Barta's bound for the Heisenberg model on a 14-site fragment of the body-centred cubic lattice

For 14 spins 1/2, H = Σ Sᵢ·Sⱼ over 26 bonds: 1–3, 1–4, 1–5, 1–6, 2–5, 2–6, 3–7, 3–8, 4–8, 4–9, 5–7, 5–8, 5–10, 5–11, 6–8, 6–9, 6–11, 6–12, 7–13, 8–13, 8–14, 9–14, 10–13, 11–13, 11–14, 12–14. Bound the lowest energy E with total Sᶻ = 1, and the step from E to the lowest energy with Sᶻ = 2.

Bounds are rounded outwards (lower ones down, upper ones up) unless marked “about”. Errors and the step's range come from the printed bounds.

Rotating the sublattice {3,4,5,6,13,14} by π about z (Marshall) makes every exchange element −1/2, so E ≥ min Hψ/ψ for any ψ > 0 on the 3003 configurations with 6 spins down. By Lieb–Mattis the ground state has spin (8 − 6)/2 = 1, so E is its energy. If a counts antiparallel bonds, ψ = 1 has Hψ/ψ = 6.5 − a. As a is at most 26 and averages 26×2×6×8/(14×13) = 96/7, −19.5 ≤ E ≤ −7.214.

Take ψ = tᵃ with t = 1.22. Exchanging an antiparallel bond's spins adds −½t^(the change in a) to the diagonal energy. The worst configuration at each a:
a | configurations | down spins of the worst | Hψ/ψ
26 | 1 | {3,4,5,6,13,14} | −6.5 − ½(4t⁻⁴ + 4t⁻⁵ + 6t⁻⁶ + 4t⁻⁷ + 6t⁻⁸ + 2t⁻¹⁰) ≥ −10.298
22 | 7 | {4,5,6,7,13,14} | −4.5 − ½(t⁴ + t⁻² + t⁻³ + 7t⁻⁴ + 2t⁻⁵ + 7t⁻⁶ + t⁻⁷ + 2t⁻⁸) ≥ −9.559
21 | 16 | {1,3,5,6,13,14} | −4 − ½(t⁵ + t⁻² + 3t⁻³ + 6t⁻⁴ + 2t⁻⁵ + 8t⁻⁶) ≥ −9.451
20 | 21 | {3,5,6,9,12,13} | −3.5 − ½(2t² + t + 4t⁻² + 2t⁻³ + 4t⁻⁴ + t⁻⁵ + 5t⁻⁶ + t⁻⁷) ≥ −9.464
19 | 26 | {1,5,8,9,12,13} | −3 − ½(3 + 4t⁻¹ + 7t⁻² + 4t⁻³ + t⁻⁴) ≥ −9.818
18 | 82 | {1,5,6,8,13,14} | −2.5 − ½(2t³ + 2t + 4t⁻¹ + 6t⁻² + 4t⁻⁴) ≥ −10.094
17 | 132 | {1,5,6,8,9,13} | −2 − ½(2t² + 3t + 2 + 4t⁻¹ + 6t⁻²) ≥ −9.974
16 | 275 | {3,4,5,8,13,14} | −1.5 − ½(t¹⁰ + 2 + 3t⁻¹ + 5t⁻² + t⁻³ + 3t⁻⁴ + t⁻⁵) ≥ −10.199
15 | 406 | {2,4,5,8,13,14} | −1 − ½(t⁶ + t⁵ + t⁴ + t + 3 + 3t⁻¹ + 5t⁻²) ≥ −10.127
14 | 543 | {2,3,4,8,13,14} | −0.5 − ½(2t⁶ + 2t² + 2t + 6 + 2t⁻¹) ≥ −10.326
13 | 640 | {4,5,8,11,13,14} | −½(2t⁶ + t⁵ + t² + 3t + 4 + t⁻¹ + t⁻²) ≥ −9.969
12 | 449 | {3,4,8,11,13,14} | 0.5 − ½(2t⁶ + 2t⁴ + 2t² + 4t + 2) ≥ −9.942
11 | 238 | {3,4,7,8,13,14} | 1 − ½(t⁸ + t⁶ + t⁵ + t³ + 2t² + t + 3 + t⁻¹) ≥ −9.371
10 | 127 | {1,2,5,6,10,11} | 1.5 − ½(t⁶ + t⁵ + 2t⁴ + 3t³ + 3t²) ≥ −8.672
9 | 28 | {1,3,4,5,7,8} | 2 − ½(t⁶ + 4t⁴ + t³ + 3t²) ≥ −7.220
8 | 10 | {1,2,3,5,7,10} | 2.5 − ½(2t⁶ + t⁵ + 2t⁴ + 2t³ + t²) ≥ −6.925
7 | 2 | {2,5,7,10,11,13} | 3 − ½(3t⁶ + 4t⁴) ≥ −6.377
So E ≥ −10.326. Raising t worsens the row a = 14, and lowering it a = 26. Numerically, those values of a hold 6.7% and 26% of the true state's weight.

For comparison, H is the sum of the stars of 3, 4 and 6 bonds around {3,4,5,6,13,14}, with the minima −(3 + 2)/4, −(4 + 2)/4 and −(6 + 2)/4, so E ≥ −2×1.25 − 2×1.5 − 2×2 = −9.5.

The eigenvector certifies −8.95741 ≤ E ≤ −8.95740. Barta's and Rayleigh's bounds, each optimized, with parameters counted after symmetry and errors relative to that upper end:
  tᵃ (1 parameter): −10.312 (15%) and −8.517 (4.9%)
  a factor per bond and site (21 parameters, 0.2 s): −9.563 (6.8%) and −8.824 (1.5%)
  + pairs at distance 2 (44 parameters, 0.8 s): −9.365 (4.6%) and −8.881 (0.85%)
  + all pairs (50 parameters, 0.6 s): −9.344 (4.3%) and −8.885 (0.81%)
Rayleigh's best t is about 1.266, and at its unrounded value Barta's bound is about −11.5.

With 5 spins down, such functions give [−8.388, −7.953]. So by them alone the step lies between −8.388 + 8.885 = 0.497 and −7.953 + 9.344 = 1.391. That sector's eigenvector certifies [−7.99332, −7.99331], and the two eigenvectors narrow the difference to [0.96408, 0.9641].